Borromean windows of AABC and its parts, in barrier-ringed wells

Particles move in the three-dimensional continuum at zero total momentum, with H = Σkᵢpᵢ² + gΣxᵢⱼ v(rᵢⱼ), p = −i∇ and v(r) = −exp(−r²) + 0.3 exp(−(r/1.5)²). Here k = ħ²/2m is 1 for A, 1/10 for B and 1/2 for C, and x is 1.8 for AA, 1 for AB, 1.4 for AC and 0.44 for BC. Like particles are bosons. For AAB, AAC, ABC and AABC, numbered as written, bound the critical g above which H has negative spectrum. Which can be bound while none of their parts is?

Bounds are rounded outwards (lower ones down, upper ones up), which can only narrow a proved window. The table's ratios come from the printed bounds, and are also rounded outwards.

Counting nodes at zero energy shows that p² + gv first binds at g₀ ∈ [6.4118, 6.4119]. So a pair binds at g₀(kᵢ + kⱼ)/x, which is in [7.124, 7.125] for AA, [7.052, 7.054] for AB, [6.869, 6.870] for AC and [8.743, 8.744] for BC.
If the kinetic energy T is at least Σaᵢⱼpᵢⱼ², with each pᵢⱼ conjugate to rᵢⱼ, then H ≥ 0 for g ≤ g₀ min(a/x). The naive shares (kᵢ + kⱼ)/(number of bodies − 1) drop each pair's overall motion, and Hall and Post's (kᵢ + kⱼ)(mᵢ + mⱼ)/Σm do not. Better still, take a simplex with squared edges Dᵢⱼ, put (Dⱼₗ − Dᵢₗ)/2Dᵢⱼ of each spectator's pₗ into pᵢⱼ, match T whenever pᵢ = −pⱼ and the rest vanish, and tune D until a is nearly proportional to x. Shares and their equations are exact rationals, used unrounded, and decimals of a/x are rounded down. In the other direction, a trial state has negative energy above g = ⟨T⟩/⟨−Σxv⟩.

AAB. For AA and AB, the naive a/x = (5/9, 11/20) gives 3.526, and Hall and Post's (5/27, 1.008) gives only 1.187. Edges D₁₂ = 24 and D₁₃ = 17 give p₁₂ = (p₁ − p₂)/2 and p₁₃ = (p₁ − p₃)/2 − (7/34)p₂. Matching needs
a₁₂ + (288/289) a₁₃ = 2
(1/4) a₁₂ + (314/289) a₁₃ = 11/10
so T = (778/605) p₁₂² + (867/1210) (p₁₃² + p₂₃²). Now a/x ≥ (0.7144, 0.7165), and nothing binds up to 4.580.

AAC. For AA and AC, the naive a/x = (5/9, 15/28) gives 3.434, and Hall and Post's (5/9, 0.8035) gives 3.562. Edges D₁₂ = 13 and D₁₃ = 11 give p₁₂ = (p₁ − p₂)/2 and p₁₃ = (p₁ − p₃)/2 − (1/11)p₂. Matching needs
a₁₂ + (169/242) a₁₃ = 2
(1/4) a₁₂ + (565/484) a₁₃ = 3/2
so T = (1246/961) p₁₂² + (968/961) (p₁₃² + p₂₃²). Now a/x ≥ (0.7203, 0.7194), and nothing binds up to 4.612.

ABC. For AB, AC and BC, the naive a/x = (11/20, 15/28, 15/22) gives 3.434, and Hall and Post's (0.9307, 0.2472, 1.258) gives only 1.584. Edges D₁₂ = 49, D₁₃ = 60 and D₂₃ = 42 give p₁₂ = (p₁ − p₂)/2 − (9/49)p₃, p₁₃ = (p₁ − p₃)/2 − (7/120)p₂ and p₂₃ = (p₂ − p₃)/2 + (11/84)p₁. Matching needs
a₁₂ + 0.3117 a₁₃ + 0.1362 a₂₃ ≈ 1.1
0.4674 a₁₂ + a₁₃ + 0.3981 a₂₃ ≈ 1.5
0.1001 a₁₂ + 0.1951 a₁₃ + a₂₃ ≈ 0.6
so T ≈ 0.7356 p₁₂² + 1.026 p₁₃² + 0.3262 p₂₃². Now a/x ≥ (0.7356, 0.7330, 0.7413), and nothing binds up to 4.699.

AABC. For AA, AB, AC and BC, the naive a/x = (10/27, 11/30, 5/14, 5/11) gives 2.289, and Hall and Post's (0.1587, 0.8642, 0.2295, 1.168) gives only 1.017. Edges D₁₂ = 104, D₁₃ = 73, D₁₄ = 91 and D₃₄ = 60 give p₁₂ = (p₁ − p₂)/2, p₁₃ = (p₁ − p₃)/2 − (31/146)(p₂ + p₄), p₁₄ = (p₁ − p₄)/2 − (1/14)(p₂ + p₃) and p₃₄ = (p₃ − p₄)/2 + (3/20)(p₁ + p₂). Matching needs
a₁₂ + 1.0148 a₁₃ + (32/49) a₁₄ ≈ 2
(1/4) a₁₂ + 1.0828 a₁₃ + (16/49) a₁₄ + 0.1225 a₃₄ ≈ 1.1
(1/4) a₁₂ + 0.5074 a₁₃ + (58/49) a₁₄ + 0.4225 a₃₄ ≈ 1.5
0.1655 a₁₃ + (18/49) a₁₄ + a₃₄ ≈ 0.6
so T ≈ 0.9620 p₁₂² + 0.5416 (p₁₃² + p₂₃²) + 0.7478 (p₁₄² + p₂₄²) + 0.2357 p₃₄². Now a/x ≥ (0.5344, 0.5416, 0.5341, 0.5356), and nothing binds up to 3.424.

Sums of correlated Gaussians (their number and time in brackets) give upper bounds. The last column is the critical g relative to the g at which one of the cluster's pairs first binds, so it is at most 1.
cluster | critical g ≥ | ≤, small basis | ≤, large basis | ratio
AAB | 4.580 | 5.287 (8, 0.2 s) | 5.281 (32, 1.2 s) | [0.649, 0.749]
AAC | 4.612 | 5.303 (8, 0.2 s) | 5.297 (32, 1.4 s) | [0.671, 0.772]
ABC | 4.699 | 5.430 (8, 0.09 s) | 5.414 (32, 0.5 s) | [0.683, 0.789]
AABC | 3.424 | 4.113 (10, 0.1 s) | 4.105 (48, 3.8 s) | [0.498, 0.598]
AAB is bound with no bound part for 5.281 < g ≤ 7.052. AAC is bound with no bound part for 5.297 < g ≤ 6.869. ABC is bound with no bound part for 5.414 < g ≤ 6.869. AABC is bound with no bound part for 4.105 < g ≤ 4.580.